Low levels of the field of an exponential charge, bounded by tangent power laws

In the continuum in three dimensions, H = −½∇² + V(r) in atomic units, with V(r) = −1/r + (1/r + 0.1)e^(−0.2r). A level (n,ℓ) has n radial nodes and angular momentum ℓ. Bound (0,0), (0,1), (0,2), (1,1), (0,3), (1,2), (0,4), (2,1) and (1,3), with errors relative to each level's binding energy.

Bounds are rounded outwards (lower ones down, upper ones up). Errors and gaps come from the printed numbers.

Here V′ = 1/r² + (−1/r² − 0.2/r − 0.02)e^(−0.2r) is positive, and V″ = (2/r³ + 0.4/r² + 0.04/r + 0.004)e^(−0.2r) − 2/r³. If V is a convex function of h(r), each tangent c + a h lies below V and bounds every level from below, by min–max. Concavity gives upper bounds. Any contact radius t is valid. The tables round the best t, and give the tangent's a and c, the level in the potential a h, and the bound that results. Errors are measured from the middle of the node count's intervals, in the last table.

For h = −1/r, rV″ + 2V′ = 0.004r e^(−0.2r) is positive, so V is convex in h. Then a = 1 − 0.02(50 + 10t + t²)e^(−0.2t) and c = −0.02(5 + t)e^(−0.2t). The Coulomb levels give E ≥ c − 0.5a²/N², with N = n + ℓ + 1. This is best where t³V′ = t − 0.02t(50 + 10t + t²)e^(−0.2t) equals N².
level | N | t | a | c | level of a h | lower | error
(0,0) | 1 | 6.7 | 0.1522 | −0.06127 | −0.01158 | −0.0729 | 12%
(0,1) | 2 | 10.8 | 0.3665 | −0.03644 | −0.01679 | −0.0533 | 10%
(0,2) | 3 | 15.3 | 0.5901 | −0.01904 | −0.01935 | −0.0384 | 7.9%
(1,1) | 3 | 15.3 | 0.5901 | −0.01904 | −0.01935 | −0.0384 | 28%
(0,3) | 4 | 21 | 0.7898 | −0.00780 | −0.01949 | −0.0273 | 5.7%
(1,2) | 4 | 21 | 0.7898 | −0.00780 | −0.01949 | −0.0273 | 20%
(0,4) | 5 | 27 | 0.90524 | −0.002891 | −0.016389 | −0.01928 | 3.3%
(2,1) | 4 | 21 | 0.7898 | −0.00780 | −0.01949 | −0.0273 | 38%
(1,3) | 5 | 27 | 0.9052 | −0.00289 | −0.01639 | −0.0193 | 12%

For h = r², rV″ − V′ = (3/r² + 0.6/r + 0.06 + 0.004r)e^(−0.2r) − 3/r² is negative, so V is concave in h. Then a = 0.5/t³ − 0.01(50 + 10t + t²)e^(−0.2t)/t³ and c = (1.5/t + 0.2 + 0.01t)e^(−0.2t) − 1.5/t. The oscillator gives E ≤ c + M√(0.5a), with M = 4n + 2ℓ + 3. This is best where t³V′ = t − 0.02t(50 + 10t + t²)e^(−0.2t) equals 0.25M².
level | M | t | a | c | level of a h | upper | error
(0,0) | 3 | 8.8 | 0.000189805 | −0.09158 | 0.02923 | −0.0623 | 4.4%
(0,1) | 5 | 13 | 0.0001096 | −0.08230 | 0.03701 | −0.0452 | 6.8%
(0,2) | 7 | 17.8 | 0.00006118 | −0.07112 | 0.03872 | −0.0324 | 9.0%
(1,1) | 9 | 24 | 0.00003101 | −0.05836 | 0.03544 | −0.0229 | 24%
(0,3) | 9 | 24 | 0.00003101 | −0.05836 | 0.03544 | −0.0229 | 11%
(1,2) | 11 | 32 | 0.00001455 | −0.04593 | 0.02967 | −0.0162 | 29%
(0,4) | 11 | 32 | 0.00001455 | −0.04593 | 0.02967 | −0.0162 | 13%
(2,1) | 13 | 43 | 6.235×10⁻⁶ | −0.03476 | 0.02295 | −0.0118 | 40%
(1,3) | 13 | 43 | 6.235×10⁻⁶ | −0.03476 | 0.02295 | −0.0118 | 31%

A validated node count gives the true levels. They are shown with the gap between the best bounds above, the uncertified mean radius, and the local power 1 + rV″/V′ there:
level | E between | envelope gap | ⟨r⟩ | power
(0,0) | −0.06515 and −0.06514 | 16% | 8.57 | 0.84
(0,1) | −0.04848 and −0.04847 | 17% | 13.0 | 0.36
(0,2) | −0.03560 and −0.03559 | 17% | 17.8 | −0.07
(1,1) | −0.03004 and −0.03003 | 52% | 23.0 | −0.42
(0,3) | −0.02584 and −0.02583 | 17% | 23.6 | −0.45
(1,2) | −0.02279 and −0.02278 | 49% | 29.6 | −0.70
(0,4) | −0.018673 and −0.018672 | 16% | 31.0 | −0.74
(2,1) | −0.01980 and −0.01979 | 78% | 36.0 | −0.86
(1,3) | −0.01723 and −0.01722 | 44% | 37.8 | −0.89

Of the eight steps between these levels in order of energy, the envelopes prove (0,0) < (0,1) and (0,1) < (0,2). Convexity in −1/r itself (Baumgartner–Grosse–Martin) puts (1,1) above (0,2), (1,2) above (0,3), (2,1) above (1,2) and (1,3) above (0,4), in fact by 0.0056, 0.0031, 0.0030 and 0.0014. Concavity in r² puts (1,1) below (0,3), (1,2) below (0,4) and (2,1) below (1,3), in fact by 0.0042, 0.0041 and 0.0026.